Bose–Bose mixture on the diamond chain at filling 1/4 + 1/4

Each site of the infinite diamond chain (each hub A is linked to the next through two B sites, which share a rung) holds any number of bosons a and b, with n = n_a + n_b. An A site (1/3 of all) has 4 side bonds, and a B site has 2 side bonds and 1 rung bond.
H = −Σ_side K_ij − 2 Σ_rung K_ij + Σ u_i, with K_ij = a_i†a_j + ½b_i†b_j + h.c. and u = 3n_a(n_a − 1) + 3n_b(n_b − 1) + 3n_a n_b.
Bound e, the lowest energy per site at mean density ⟨n_a⟩ = 1/4 and ⟨n_b⟩ = 1/4.

Bounds and percentage ranges are rounded outwards (lower ends down, upper ends up). Gaps and other percentages come from the printed numbers.

Anderson's bound writes H as a sum of overlapping cluster Hamiltonians h, each at least its lowest level. A chemical potential handles the density: replacing u by v = u + 3n_a + n_b shifts e by 1. Each h conserves N = Σ n, so small N can be diagonalized (levels at or near the minimum are rounded down, to certified floors). For the tail of large N, h is bounded by a sum of one-site floors, since K_ij ≤ κ_i + κ_j with κ = n_a + ½n_b, and minimizing over the composition gives u ≥ (9/4)n² − 3n. Of the coefficients of n_a and n_b, the lower is used for n.
A side bond, from A to B, has h = −K₁₂ + ¼v₁ + ¼v₂. On |0, ab⟩, |b, a⟩, |a, b⟩, |ab, 0⟩ it is [7/4, −1/2, −1, 0; −1/2, 1, 0, −1; −1, 0, 1, −1/2; 0, −1, −1/2, 7/4]. For N = 0…2 the lowest levels, with their (N_a, N_b), are 0, −0.2501 (1, 0), −0.171 (1, 1). For whole n the floor is 0.5625n² − n ≥ 0.7n − 1.15 on A and 0.5625n² − n ≥ 0.7n − 1.15 on B, so h ≥ 0.7N − 2.3, which is at least −0.2 from N = 3 on.
A rung bond has h = −2K₁₂ + ½(v₁ + v₂). On |a, b⟩, |ab, 0⟩ (symmetrized) it is [2, −3; −3, 7/2]. For N = 0…2 the lowest levels, with their (N_a, N_b), are 0, −0.5001 (1, 0), −0.342 (1, 1). For whole n the floor is 1.125n² − 2n ≥ 1.4n − 2.3 on each end, so h ≥ 1.4N − 4.6, which is at least −0.4 from N = 3 on.
So e ≥ −1 + 4/3 × (−0.2501) + 1/3 × (−0.5001) ≥ −1.501.

For the star of bonds around an A site, let h be 0.97u + 2.44n_a + 0.87n_b at the centre, plus the mean of 1.16u + 1.96n_a + 0.56n_b − 3.44K over its 4 side neighbours. For N = 0…6 the lowest levels, with their (N_a, N_b), are 0, −0.512 (1, 0), −0.725 (1, 1), −0.7277 (2, 1), −0.556 (2, 2), −0.153 (2, 3), 0.534 (2, 4), and none is below 1.450 from there to N = 9. For whole n the floor is 2.1825n² − 3.91n ≥ 1.8n − 3.5275 on the centre and 0.6525n² − 1.24n ≥ 1.8n − 3.47 on each of 4 tips, so h ≥ 1.8N − 17.4075, which is at least 0.5925 from N = 10 on.
For the star of bonds around a B site, let h be 0.27u + 1.08n_a + 0.45n_b at the centre, plus the mean of 0.015u + 0.25n_a + 0.125n_b − 0.28K over its 2 side neighbours, plus 0.15u + 0.88n_a + 0.39n_b − K for its rung neighbour. For N = 0…4 the lowest levels, with their (N_a, N_b), are 0, −0.1087 (0, 1), −0.105 (1, 1), −0.067 (1, 2), −0.008 (1, 3), and none is below 0.069 from there to N = 12. For whole n the floor is 0.6075n² − 1.01n ≥ 0.15n − 0.5525 on the centre, 0.016875n² − 0.0375n ≥ 0.15n − 0.5175 on each of 2 tips and 0.3375n² − 0.57n ≥ 0.15n − 0.3825 on one tip, so h ≥ 0.15N − 1.97, which is at least −0.02 from N = 13 on.
The stars add up to H with u replaced by u + 2.94n_a + 1.12n_b, so e ≥ −1.015 + 1/3 × (−0.7277) + 2/3 × (−0.1087) ≥ −1.331.

Trial states bound e from above. The best Gutzwiller product of one-site states that was found has probabilities P(0), P(1), … ≈ 0.549, 0.403, 0.046, 0.002, <0.001, … with |⟨a⟩| = 0.48 and |⟨b⟩| = 0.47 on A, and 0.549, 0.403, 0.046, 0.002, <0.001, … with |⟨a⟩| = 0.48 and |⟨b⟩| = 0.47 on B. From its unrounded amplitudes, on-site energy 0.2043 and hopping −1.3738 give e ≤ −1.169. Products of clusters of 2 and 1 sites, holding all the rung bonds, give −1.187. Matrix-product states of bond dimension 2, 4, 8 and 12 give −1.230, −1.244, −1.248 and −1.249.

In the table, a cluster's bonds first have equal weights within a class, each with its share of its ends. Then each u, n_a, n_b and bond gets its own weight. The chemical potential is optimized for every entry. Sectors up to the listed N (lower for a row's smaller clusters) are certified one by one, on symmetric states, which hold the lowest level by Perron–Frobenius. A double star is a bond and every bond that touches it. A star's rim is the bonds among its tips. 'With all neighbours' adds every adjacent site, and all bonds among them. An asterisk means that the tail's floor is reached, so a higher N could do better. Gaps from the reweighted bounds to −1.249 are relative to T = 1.40, the size of the hopping energy in the matrix-product state.
clusters | sites | N ≤ | states in the largest sector | e ≥ (equal) | e ≥ (reweighted) | gap | seconds
bonds | 2, 2 | 18 | 100 | −1.501 | −1.501 | 18% | 2
pairs of adjacent bonds of one class + rung bonds | 3, 3, 2 | 5 | 32 | −1.415 | −1.391 | 10% | 0.4
triangles | 3 | 5 | 32 | −1.367 | −1.367 | 8.4% | 0.08
two triangles on one bond | 4 | 6 | 118 | −1.357 | −1.357 | 7.7% | 0.3
stars | 5, 4 | 15 | 8579 | −1.342 | −1.327* | 5.6% | 19
stars with their rims | 5, 4 | 8 | 748 | −1.330 | −1.305 | 4.0% | 2
double stars | 6, 4 | 11 | 63412 | −1.325 | −1.296* | 3.4% | 110
triangles with all neighbours | 6 | 11 | 34456 | −1.302 | −1.294 | 3.2% | 42
bonds with all neighbours | 6, 4 | 11 | 34456 | −1.324 | −1.294 | 3.2% | 52

Once averaged over the lattice's symmetries, a state has the same ⟨n⟩, ⟨u⟩ and ⟨K⟩ throughout each class, and reweighting exploits that. The optimum of the equally weighted triangles with all neighbours has these uncertified averages:
part | averages | its best share of the class's u or K
α: 1 A site of degree 4 | ⟨n⟩ = 0.49, ⟨u⟩ = 0.139 | 0.92
β: 2 B sites of degree 3 | ⟨n⟩ = 0.51, ⟨u⟩ = 0.133 | 0.71
γ: 2 B sites of degree 2 | ⟨n⟩ = 0.51, ⟨u⟩ = 0.112 | 0.29
δ: 1 A site of degree 2 | ⟨n⟩ = 0.49, ⟨u⟩ = 0.107 | 0.08
2 side bonds α–β | ⟨K⟩ = 0.69 | 0.48
2 side bonds α–γ | ⟨K⟩ = 0.70 | 0.38
1 rung bond β–β | ⟨K⟩ = 0.73 | 0.76
2 side bonds β–δ | ⟨K⟩ = 0.72 | 0.14
1 rung bond γ–γ | ⟨K⟩ = 0.75 | 0.24
After reweighting, ⟨u⟩ = 0.133 to 0.136 on A sites, ⟨u⟩ = 0.131 on B sites, ⟨K⟩ = 0.70 on side bonds and ⟨K⟩ = 0.74 on rung bonds. Leaving the weights of n, of u or of the bonds unoptimized gives −1.299, −1.299 or −1.301. With all weights free, also making equivalent sites agree on every P(n) up to n = 4 adds nothing visible. Thus −1.294 ≤ e ≤ −1.249, and the Gutzwiller bound is too high by 5.7% to 9.0% of T.

With the hopping scaled by s, using reweighted stars with their rims:
s | e ≥ | Gutzwiller e ≤
1/4 | −0.280 | −0.224
1/2 | −0.603 | −0.511
3/4 | −0.949 | −0.831
5/4 | −1.666 | −1.517
3/2 | −2.030 | −1.871
2 | −2.766 | −2.590
As e is concave in s, the true hopping energy at s = 1 is at least (−2.766 + 1.249)/1 = −1.517 and at most (−1.249 + 0.28)/0.75 = −1.292.